A sum of squares for two coupled anharmonic coordinates

(a) A particle in two dimensions has H = −∇² + V with V = 9x⁴ + x³y + x²y²/4 − x²/4 + y²/4 (ħ²/2m = 1). E₀ is its lowest energy. Enclose E₀ between a sum of squares and a Gaussian.
(b) As in (a), with V = 9x⁴ + x³y + x²y²/4 − x²/4 + y².
(c) As in (a), with V = 9x⁴ + x³y + x²y²/4 − x²/4 + 2y².

Bounds are rounded outwards (lower ones down, upper ones up). Gaps and percentages come from the rounded numbers as printed.

(a) For any real vector field W, H = ΣAᵢ†Aᵢ + U with Aᵢ = ∂ᵢ + Wᵢ and U = V + div W − |W|². So E₀ ≥ min U.

W = (x/2, y/2) has div W = 1 and |W|² = x²/4 + y²/4, so
  U = 9x⁴ + x³y + x²y²/4 − x²/2 + 1
    = 9(x² + xy/18 − 1/36)² + (2/9)(xy + 1/16)² + 127/128
and E₀ ≥ 127/128 > 0.99.

W = (2x, y/2) has div W = 5/2 and |W|² = 4x² + y²/4, so
  U = 9x⁴ + x³y + x²y²/4 − 17x²/4 + 5/2
    = 9(x² + xy/18 − 17/72)² + (2/9)(xy + 17/32)² + 991/512
and E₀ ≥ 991/512 > 1.93.

Upper bound. Let ψ² be Gaussian with covariance C = [[α, κ], [κ, β]] and mean 0, so that its kinetic energy is tr C⁻¹/4. Here ⟨V⟩ = 27α² + 3ακ + αβ/4 + κ²/2 − α/4 + β/4. With α = 1/6, β = 1 and κ = 0, E₀ ≤ (3/2 + 1/4) + (3/4 + 1/24 − 1/24 + 1/4) = 11/4 = 2.75.

So 1.93 ≤ E₀ ≤ 2.75, a gap of 30% of the zero-point energy (2.70). Numerically (uncertified) E₀ ≈ 2.698. On the same scale the lower bounds 0.99 and 1.93 miss it by 63% and 28%, and the upper by 1.9%.

(b) W = (x, y) has div W = 2 and |W|² = x² + y², so
  U = 9x⁴ + x³y + x²y²/4 − 5x²/4 + 2
    = 9(x² + xy/18 − 5/72)² + (2/9)(xy + 5/32)² + 999/512
and E₀ ≥ 999/512 > 1.95.

W = (2x, y) has div W = 3 and |W|² = 4x² + y², so
  U = 9x⁴ + x³y + x²y²/4 − 17x²/4 + 3
    = 9(x² + xy/18 − 17/72)² + (2/9)(xy + 17/32)² + 1247/512
and E₀ ≥ 1247/512 > 2.43.

Upper bound. Here ⟨V⟩ = 27α² + 3ακ + αβ/4 + κ²/2 − α/4 + β. With α = 1/6, β = 1/2 and κ = 0, E₀ ≤ (3/2 + 1/2) + (3/4 + 1/48 − 1/24 + 1/2) = 155/48 < 3.23.

So 2.43 ≤ E₀ ≤ 3.23, a gap of 25% of the zero-point energy (3.18). Numerically (uncertified) E₀ ≈ 3.181. On the same scale the lower bounds 1.95 and 2.43 miss it by 39% and 24%, and the upper by 1.5%.

(c) W = (7x/5, 7y/5) has div W = 14/5 and |W|² = 49x²/25 + 49y²/25, so
  U = 9x⁴ + x³y + x²y²/4 − 221x²/100 + y²/25 + 14/5
    = 9(x² + xy/18 − 41/300)² + (2/9)(xy + 123/400)² + x²/4 + y²/25 + 208871/80000
and E₀ ≥ 208871/80000 > 2.61.

W = (2x, 7y/5) has div W = 17/5 and |W|² = 4x² + 49y²/25, so
  U = 9x⁴ + x³y + x²y²/4 − 17x²/4 + y²/25 + 17/5
    = 9(x² + xy/18 − 17/72)² + (2/9)(xy + 17/32)² + y²/25 + 7259/2560
and E₀ ≥ 7259/2560 > 2.83.

Upper bound. Here ⟨V⟩ = 27α² + 3ακ + αβ/4 + κ²/2 − α/4 + 2β. With α = 1/6, β = 1/3 and κ = 0, E₀ ≤ (3/2 + 3/4) + (3/4 + 1/72 − 1/24 + 2/3) = 131/36 < 3.64.

So 2.83 ≤ E₀ ≤ 3.64, a gap of 23% of the zero-point energy (3.59). Numerically (uncertified) E₀ ≈ 3.590. On the same scale the lower bounds 2.61 and 2.83 miss it by 27% and 21%, and the upper by 1.4%.